Keeping one direction of a positive remainder for a linear rotor in an axial field

(a) A linear rotor has H = L² + V with V = −2 cos θ + 6 cos²θ − 2 cos³θ, in units of its rotational constant. E₀ is its lowest energy with L_z = 1. Compare V with a solvable potential, then improve that bound by the Cauchy–Schwarz inequality.
(b) As in (a), with V = −2 cos θ + 6 cos²θ − 4 cos³θ.
(c) As in (a), with V = −2 cos θ + 6 cos²θ − 10 cos³θ.

Bounds are rounded outwards (lower ones down, upper ones up). Percentages come from the rounded numbers as printed.

(a) Writing ψ = f(θ) sin θ e^(iϕ) turns H into −∇² + V on f, where ∇²f = f″ + 3f′ cot θ, with weight sin³θ, and V gains the constant 2. With c = cos θ ∈ [−1, 1] and the constant 2 included, V = −2c³ + 6c² − 2c + 2.

Without V, H₀ has the levels n(n + 3), with φ = 1 at energy e₀ = 0 and a gap Δ = 4 above it. The remainder P = V − 7/4 is nonnegative,
  V − 7/4 = −2c³ + 6c² − 2c + 1/4 = 4(c − 1/4)² + 2c²(1 − c) ≥ 0
and dropping it gives E₀ ≥ 7/4.

Keep instead P ≥ |Pφ⟩⟨Pφ|/⟨P⟩ and H₀ ≥ e₀ + Δ(1 − |φ⟩⟨φ|). Their sum exceeds e₀ by at least the lower eigenvalue δ of a 2 × 2 matrix on the span of φ and Pφ, with trace Δ + ⟨P²⟩/⟨P⟩ and determinant Δ⟨P⟩. Averaging over the normalized measure, ⟨cⁿ⁺²⟩/⟨cⁿ⟩ = (n + 1)/(n + 5) and odd moments vanish, so ⟨c²⟩ = 1/5, ⟨c⁴⟩ = 3/35 and ⟨c⁶⟩ = 1/21. Then
  ⟨P⟩ = ⟨−2c³ + 6c² − 2c + 1/4⟩ = 6/5 + 1/4 = 29/20
  ⟨P²⟩ = ⟨4c⁶ − 24c⁵ + 44c⁴ − 25c³ + 7c² − c + 1/16⟩ = 4/21 + 132/35 + 7/5 + 1/16 = 9113/1680
  trace = 4 + (9113/1680)/(29/20) = 18857/2436 and determinant = 29/5
so E₀ ≥ 7/4 + δ = 7/4 + 18857/4872 − √((18857/4872)² − 29/5) > 2.590. From above, φ itself gives E₀ ≤ 7/4 + 29/20 = 16/5 = 3.2.

Take f = 1 + c/2 − c²/2, so that f′ = (c − 1/2) sin θ. With the same moments,
  norm = ⟨c⁴/4 − c³/2 − 3c²/4 + c + 1⟩ = 3/140 − 3/20 + 1 = 61/70
  kinetic = ⟨−c⁴ + c³ + 3c²/4 − c + 1/4⟩ = −3/35 + 3/20 + 1/4 = 11/35
  potential = ⟨−c⁷/2 + 5c⁶/2 − 2c⁵ − 5c⁴ + 9c³/2 + 5c²/2 + 2⟩ = 5/42 − 3/7 + 1/2 + 2 = 46/21
and E₀ ≤ (11/35 + 46/21)/(61/70) = 526/183 < 2.875.

So 2.590 ≤ E₀ ≤ 2.875, a gap of 9.5% of the height above the bottom of the well (3.01). Numerically (uncertified) E₀ ≈ 2.8376. On the same scale the lower bounds 1.750 and 2.590 miss it by 36% and 8.2%, and the upper bounds 3.200 and 2.875 by 12% and 1.2%. The projection recovers 77% of what dropping P lost.

(b) With c = cos θ ∈ [−1, 1] and the constant 2 included, V = −4c³ + 6c² − 2c + 2.

Without V, H₀ has the levels n(n + 3), with φ = 1 at energy e₀ = 0 and a gap Δ = 4 above it. The remainder P = V − 9/5 is nonnegative,
  V − 9/5 = −4c³ + 6c² − 2c + 1/5 = (c − 1/5)²(21/5 − 4c) + (1/5)(c − 2/5)² ≥ 0
and dropping it gives E₀ ≥ 9/5.

Averaging over the normalized measure, ⟨cⁿ⁺²⟩/⟨cⁿ⟩ = (n + 1)/(n + 5) and odd moments vanish, so ⟨c²⟩ = 1/5, ⟨c⁴⟩ = 3/35 and ⟨c⁶⟩ = 1/21. Then
  ⟨P⟩ = ⟨−4c³ + 6c² − 2c + 1/5⟩ = 6/5 + 1/5 = 7/5
  ⟨P²⟩ = ⟨16c⁶ − 48c⁵ + 52c⁴ − 128c³/5 + 32c²/5 − 4c/5 + 1/25⟩ = 16/21 + 156/35 + 32/25 + 1/25 = 3433/525
  trace = 4 + (3433/525)/(7/5) = 6373/735 and determinant = 28/5
so E₀ ≥ 9/5 + δ = 9/5 + 6373/1470 − √((6373/1470)² − 28/5) > 2.502. From above, φ itself gives E₀ ≤ 9/5 + 7/5 = 16/5 = 3.2.

Take f = 1 + c/2 − c²/4, so that f′ = (c/2 − 1/2) sin θ. With the same moments,
  norm = ⟨c⁴/16 − c³/4 − c²/4 + c + 1⟩ = 3/560 − 1/20 + 1 = 107/112
  kinetic = ⟨−c⁴/4 + c³/2 − c/2 + 1/4⟩ = −3/140 + 1/4 = 8/35
  potential = ⟨−c⁷/4 + 11c⁶/8 − 5c⁵/8 − 39c⁴/8 + 2c³ + 7c²/2 + 2⟩ = 11/168 − 117/280 + 7/10 + 2 = 493/210
and E₀ ≤ (8/35 + 493/210)/(107/112) = 4328/1605 < 2.697.

So 2.502 ≤ E₀ ≤ 2.697, a gap of 6.8% of the height above the bottom of the well (2.88). Numerically (uncertified) E₀ ≈ 2.6913. On the same scale the lower bounds 1.800 and 2.502 miss it by 31% and 6.6%, and the upper bounds 3.200 and 2.697 by 18% and 0.20%. The projection recovers 79% of what dropping P lost.

(c) With c = cos θ ∈ [−1, 1] and the constant 2 included, V = −10c³ + 6c² − 2c + 2.

Without V, H₀ has the levels n(n + 3), with φ = 1 at energy e₀ = 0 and a gap Δ = 4 above it. The remainder P = V + 4 is nonnegative,
  V + 4 = −10c³ + 6c² − 2c + 6 = (1 − c)[10(c + 1/5)² + 28/5] ≥ 0
and dropping it gives E₀ ≥ −4.

Averaging over the normalized measure, ⟨cⁿ⁺²⟩/⟨cⁿ⟩ = (n + 1)/(n + 5) and odd moments vanish, so ⟨c²⟩ = 1/5, ⟨c⁴⟩ = 3/35 and ⟨c⁶⟩ = 1/21. Then
  ⟨P⟩ = ⟨−10c³ + 6c² − 2c + 6⟩ = 6/5 + 6 = 36/5
  ⟨P²⟩ = ⟨100c⁶ − 120c⁵ + 76c⁴ − 144c³ + 76c² − 24c + 36⟩ = 100/21 + 228/35 + 76/5 + 36 = 1312/21
  trace = 4 + (1312/21)/(36/5) = 2396/189 and determinant = 144/5
so E₀ ≥ −4 + δ = −4 + 1198/189 − √((1198/189)² − 144/5) > −1.04. From above, φ itself gives E₀ ≤ −4 + 36/5 = 16/5 = 3.2.

Take f = 1 + c, so that f′ = −sin θ. With the same moments,
  norm = ⟨c² + 2c + 1⟩ = 1/5 + 1 = 6/5
  kinetic = ⟨−c² + 1⟩ = −1/5 + 1 = 4/5
  potential = ⟨−10c⁵ − 14c⁴ + 4c² + 2c + 2⟩ = −6/5 + 4/5 + 2 = 8/5
and E₀ ≤ (4/5 + 8/5)/(6/5) = 2.

So −1.04 ≤ E₀ ≤ 2.00, a gap of 38% of the height above the bottom of the well (7.95). Numerically (uncertified) E₀ ≈ 1.953. On the same scale the lower bounds −4.00 and −1.04 miss it by 75% and 38%, and the upper bounds 3.20 and 2.00 by 16% and 0.59%. The projection recovers 50% of what dropping P lost. Temple's inequality can't use this φ and this gap, because ⟨P⟩ ≥ Δ.